Three bosons in a harmonic trap with a barrier, in one dimension

Three bosons (ħ = m = 1) move in the continuum on the whole line, in the potential v(x) = 0.125x² + 3 exp(−(x − 1)²). They have the Gaussian repulsion w(r) = exp(−r²). E is the lowest level, and E′ the second level.

Bounds, including those on orbital energies and Onsager's cost, are rounded outwards (lower ones down, upper ones up). Gaps and the percentage recovered come from the printed numbers.

Cutting the line at ±8 with Neumann conditions can only lower E, and v ≥ 8.000 outside. With one, two or three particles out there, their repulsion dropped and the rest bounded as below, the energy is at least 1.829 + 8.000 = 9.829, 0.666 + 2 × 8.000 = 16.666 or 3 × 8.000 = 24.000. So a lower bound for |x| < 8 holds on the whole line, up to 9.829.

Inside the cuts, orbitals 1 to 6 have energies of at least 0.666, 1.533, 1.706, 2.360, 2.790, 3.178. Dropping w gives E ≥ 3 × 0.666 = 1.998.

Onsager: w is positive definite, so the three particles with countercharges 0.5, 0.8 and 0.7 at −2.5, −1.5 and −0.5 have energy ≥ 0, self-terms included. In place of their repulsion, v gains 0.5w(|x + 2.5|) + 0.8w(|x + 1.5|) + 0.7w(|x + 0.5|), at a cost of ½(3 + 0.5² + 0.8² + 0.7²)w(0) + 0.96w(1) + 0.35w(2) ≤ 2.550. The new levels inside the cuts give E ≥ 3 × 1.683 − 2.550 = 2.499, recovering 36% of w's effect (about 1.41).

A preliminary trial state gives E ≤ 3.42. Bazley's inequality w ≥ P[P(w + c)⁻¹P]⁻¹P − c holds for any projection P and shift c > 0. If P keeps the orbital products with energy under the cutoff 3.42 + 3c, all others stay at or above 3.42, and a finite matrix gives the bound. Projected singly, the pairs in the orbitals (1,1,1), even or odd under exchange, would trade means for harmonic means:
pair | number | ⟨w⟩ | 1/⟨1/(w + 0.15)⟩ − 0.15
(1,1) even | 3 | 0.558 | 0.323
First order is about 1.998 + 3 × 0.558 ≈ 3.672. The cutoff 3.87 keeps five states and gives 3.179. The best trial state's main configurations in the first eight orbitals have these uncertified weights.
orbitals | energy | in that matrix's lowest state | in the best trial state
(1,1,1) | 3 × 0.666 = 1.998 | 0.8947 | 0.8056
(1,1,4) | 2 × 0.666 + 2.360 = 3.692 | 0.0430 | 0.0738
(1,1,3) | 2 × 0.666 + 1.706 = 3.038 | 0.0194 | 0.0451
(1,2,2) | 0.666 + 2 × 1.533 = 3.732 | 0.0292 | 0.0371
(1,1,2) | 2 × 0.666 + 1.533 = 2.865 | 0.0137 | 0.0299
(1,1,6) | 2 × 0.666 + 3.178 = 4.510 | left out | 0.0034
(1,2,4) | 0.666 + 1.533 + 2.360 = 4.559 | left out | 0.0015
all others | – | under 0.0005 | 0.0036

Rayleigh–Ritz with walls at ±8 gives upper bounds, and gaps are relative to w's effect, 1.41.
c | cutoff | Neumann states | lower | upper | gap | time
0.15 | 3.87 | 5 | 3.17 | 3.44 | 19% | 30 ms
0.5 | 4.92 | 13 | 3.321 | 3.422 | 7.2% | 30 ms
1 | 6.42 | 39 | 3.394 | 3.418 | 1.7% | 40 ms
2 | 9.42 | 149 | 3.4103 | 3.4128 | 0.18% | 50 ms
3 | 12.42 | 377 | 3.41176 | 3.41205 | 0.021% | 0.098 s
5 | 18.42 | 1192 | 3.4119450 | 3.4119527 | 0.00055% | 0.76 s
At the fixed cutoff 12.42, c = 0.15 gives 3.40882, c = 1.5 gives 3.41151, c = 3 gives 3.41176 and c = 3.3 gives only the omitted states' 12.42 − 3 × 3.3 = 2.52. Altogether 3.4119450 ≤ E ≤ 3.4119527.

The same method encloses the other states.
state | bound without w (inside the cuts) | main orbitals and weight | lower | upper | minus E
second level | 2.865 | (1,1,3), 89% | 3.5418628 | 3.5418671 | [0.1299101, 0.1299221]
third level | 3.038 | (1,1,2), 70% | 4.2071013 | 4.2071099 | [0.7951486, 0.7951649]

Other repulsions give:
w | E | E′ − E
0.1 exp(−r²) | [2.16443, 2.16447] | [0.85574, 0.85581]
0.25 exp(−r²) | [2.40263, 2.40273] | [0.76580, 0.76595]
0.5 exp(−r²) | [2.77362, 2.77382] | [0.52854, 0.52885]
1.5 exp(−r²) | [3.73208, 3.73220] | [0.20694, 0.20736]